Traces of powers of H for eight Pauli strings on three qubits

Each site has a spin ½ with Pauli matrices X, Y, Z, and a string is a product of these. From symmetries and four moments of the spectrum, bound the lowest eigenvalue E₀ of
  (a) H = −4X₁X₂ − 4X₁Z₂ + 4X₁X₃ − 2X₁Z₃ + Z₁Z₃ + 3Y₂X₃ + Z₁Z₂X₃ − Z₁Z₂Z₃
  (b) H = −X₁X₂ + X₁Z₂ − X₁X₃ + X₁Z₃ − Z₁Z₃ − Y₂X₃ − Z₁Z₂X₃ − Z₁Z₂Z₃

Bounds are rounded outwards (lower ones down, upper ones up). Percentages come from the rounded numbers as printed.

(a) Let τ be the trace divided by 8, which picks out the constant term. Then τ(H) = 0 and τ(H²) = 16 + 16 + 16 + 4 + 1 + 9 + 1 + 1 = 64. The commuting pairs give
  2(−4X₁X₂)(4X₁X₃) = −32X₂X₃
  2(−4X₁X₂)(−2X₁Z₃) = 16X₂Z₃
  2(−4X₁X₂)(Z₁Z₂X₃) = 8Y₁Y₂X₃
  2(−4X₁X₂)(−Z₁Z₂Z₃) = −8Y₁Y₂Z₃
  2(−4X₁Z₂)(4X₁X₃) = −32Z₂X₃
  2(−4X₁Z₂)(−2X₁Z₃) = 16Z₂Z₃
  2(4X₁X₃)(Z₁Z₃) = −8Y₁Y₃
  2(4X₁X₃)(3Y₂X₃) = 24X₁Y₂
  2(4X₁X₃)(−Z₁Z₂Z₃) = 8Y₁Z₂Y₃
  2(−2X₁Z₃)(Z₁Z₂X₃) = −4Y₁Z₂Y₃
  2(Z₁Z₃)(−Z₁Z₂Z₃) = −2Z₂
  2(3Y₂X₃)(−Z₁Z₂Z₃) = −6Z₁X₂Y₃
so H² = 64 − 32X₂X₃ + 16X₂Z₃ + 8Y₁Y₂X₃ − 8Y₁Y₂Z₃ − 32Z₂X₃ + 16Z₂Z₃ − 8Y₁Y₃ + 24X₁Y₂ + 4Y₁Z₂Y₃ − 2Z₂ − 6Z₁X₂Y₃. Pairing equal strings, τ(H³) = 0 and τ(H⁴) = 64² + 32² + 16² + 8² + 8² + 32² + 16² + 8² + 24² + 4² + 2² + 6² = 7480.

By Samuelson's inequality, a value taken by a fraction w of a list is within √(variance·(1/w − 1)) of its mean. With w = 1/8, E₀ ≥ −√(64·7) = −8√7 ≥ −21.1661.

The same inequality holds for the spectrum of (H − 3)². For (H − a)², the mean is τ(H²) + a² and the variance is τ(H⁴) − τ(H²)² − 4aτ(H³) + 4a²τ(H²). Here the mean is 64 + 9 = 73 and the variance is 7480 − 4096 + 2304 = 5688. So (E₀ − 3)² ≤ 73 + √(5688·7) = 73 + 6√1106, and E₀ ≥ −13.5088.

The best mixed state proportional to (H − b)² has as its energy the lower root of τ(H²)x² − τ(H³)x − τ(H²)². From 64x² − 4096 = 0, E₀ ≤ −8. To do better, take the state (unnormalized, with Z = 1 on ↑):
  (3 − 3i)|↑↑↑⟩ + i|↑↑↓⟩ − |↑↓↑⟩ − 5|↑↓↓⟩ + (1 − i)|↓↑↑⟩ + (−3 + 2i)|↓↑↓⟩ + 4|↓↓↑⟩ + 2|↓↓↓⟩ on sites 1, 2 and 3, with ⟨X₁X₂⟩ = 13/20, ⟨X₁Z₂⟩ = 11/20, ⟨X₁X₃⟩ = −19/20, ⟨X₁Z₃⟩ = 1/4, ⟨Z₁Z₃⟩ = −1/10, ⟨Y₂X₃⟩ = −1/2, ⟨Z₁Z₂X₃⟩ = 1/8, ⟨Z₁Z₂Z₃⟩ = 4/5
This gives ⟨H⟩ = −4·(13/20) − 4·(11/20) + 4·(−19/20) − 2·(1/4) − 1/10 + 3·(−1/2) + 1/8 − 4/5 = −91/8 = −11.375.

Hence −13.5088 ≤ E₀ ≤ −11.375, a gap of 19% of the trial energy's depth below the spectrum's mean (at 0). Numerically (uncertified) E₀ ≈ −11.4650, so the lower bound has 96% of the slack.

(b) Here τ(H²) = 1 + 1 + 1 + 1 + 1 + 1 + 1 + 1 = 8. The commuting pairs give
  2(−X₁X₂)(−X₁X₃) = 2X₂X₃
  2(−X₁X₂)(X₁Z₃) = −2X₂Z₃
  2(−X₁X₂)(−Z₁Z₂X₃) = −2Y₁Y₂X₃
  2(−X₁X₂)(−Z₁Z₂Z₃) = −2Y₁Y₂Z₃
  2(X₁Z₂)(−X₁X₃) = −2Z₂X₃
  2(X₁Z₂)(X₁Z₃) = 2Z₂Z₃
  2(−X₁X₃)(−Z₁Z₃) = −2Y₁Y₃
  2(−X₁X₃)(−Y₂X₃) = 2X₁Y₂
  2(−X₁X₃)(−Z₁Z₂Z₃) = −2Y₁Z₂Y₃
  2(X₁Z₃)(−Z₁Z₂X₃) = −2Y₁Z₂Y₃
  2(−Z₁Z₃)(−Z₁Z₂Z₃) = 2Z₂
  2(−Y₂X₃)(−Z₁Z₂Z₃) = 2Z₁X₂Y₃
so H² = 8 + 2X₂X₃ − 2X₂Z₃ − 2Y₁Y₂X₃ − 2Y₁Y₂Z₃ − 2Z₂X₃ + 2Z₂Z₃ − 2Y₁Y₃ + 2X₁Y₂ − 4Y₁Z₂Y₃ + 2Z₂ + 2Z₁X₂Y₃. Pairing equal strings, τ(H³) = 0 and τ(H⁴) = 8² + 2² + 2² + 2² + 2² + 2² + 2² + 2² + 2² + 4² + 2² + 2² = 120.

With w = 1/8, E₀ ≥ −√(8·7) = −2√14 ≥ −7.4834.

The same inequality holds for the spectrum of (H − 1)². Here the mean is 8 + 1 = 9 and the variance is 120 − 64 + 32 = 88. So (E₀ − 1)² ≤ 9 + √(88·7) = 9 + 2√154, and E₀ ≥ −4.8155.

From 8x² − 64 = 0, E₀ ≤ −2√2 ≤ −2.8284. To do better, take the state:
  7|↑↑↑⟩ + |↑↑↓⟩ − |↑↓↑⟩ + (3 + 2i)|↑↓↓⟩ − 3|↓↑↑⟩ + 6|↓↑↓⟩ + (3 + 2i)|↓↓↑⟩ + (2 + i)|↓↓↓⟩ on sites 1, 2 and 3, with ⟨X₁X₂⟩ = 88/127, ⟨X₁Z₂⟩ = −40/127, ⟨X₁X₃⟩ = 100/127, ⟨X₁Z₃⟩ = −76/127, ⟨Z₁Z₃⟩ = 55/127, ⟨Y₂X₃⟩ = 46/127, ⟨Z₁Z₂X₃⟩ = 72/127, ⟨Z₁Z₂Z₃⟩ = 95/127
This gives ⟨H⟩ = −88/127 − 40/127 − 100/127 − 76/127 − 55/127 − 46/127 − 72/127 − 95/127 = −572/127 ≤ −4.5039.

Hence −4.8155 ≤ E₀ ≤ −4.5039, a gap of 6.9% of the trial energy's depth below the spectrum's mean (at 0). Numerically E₀ ≈ −4.5261, so the lower bound has 93% of the slack.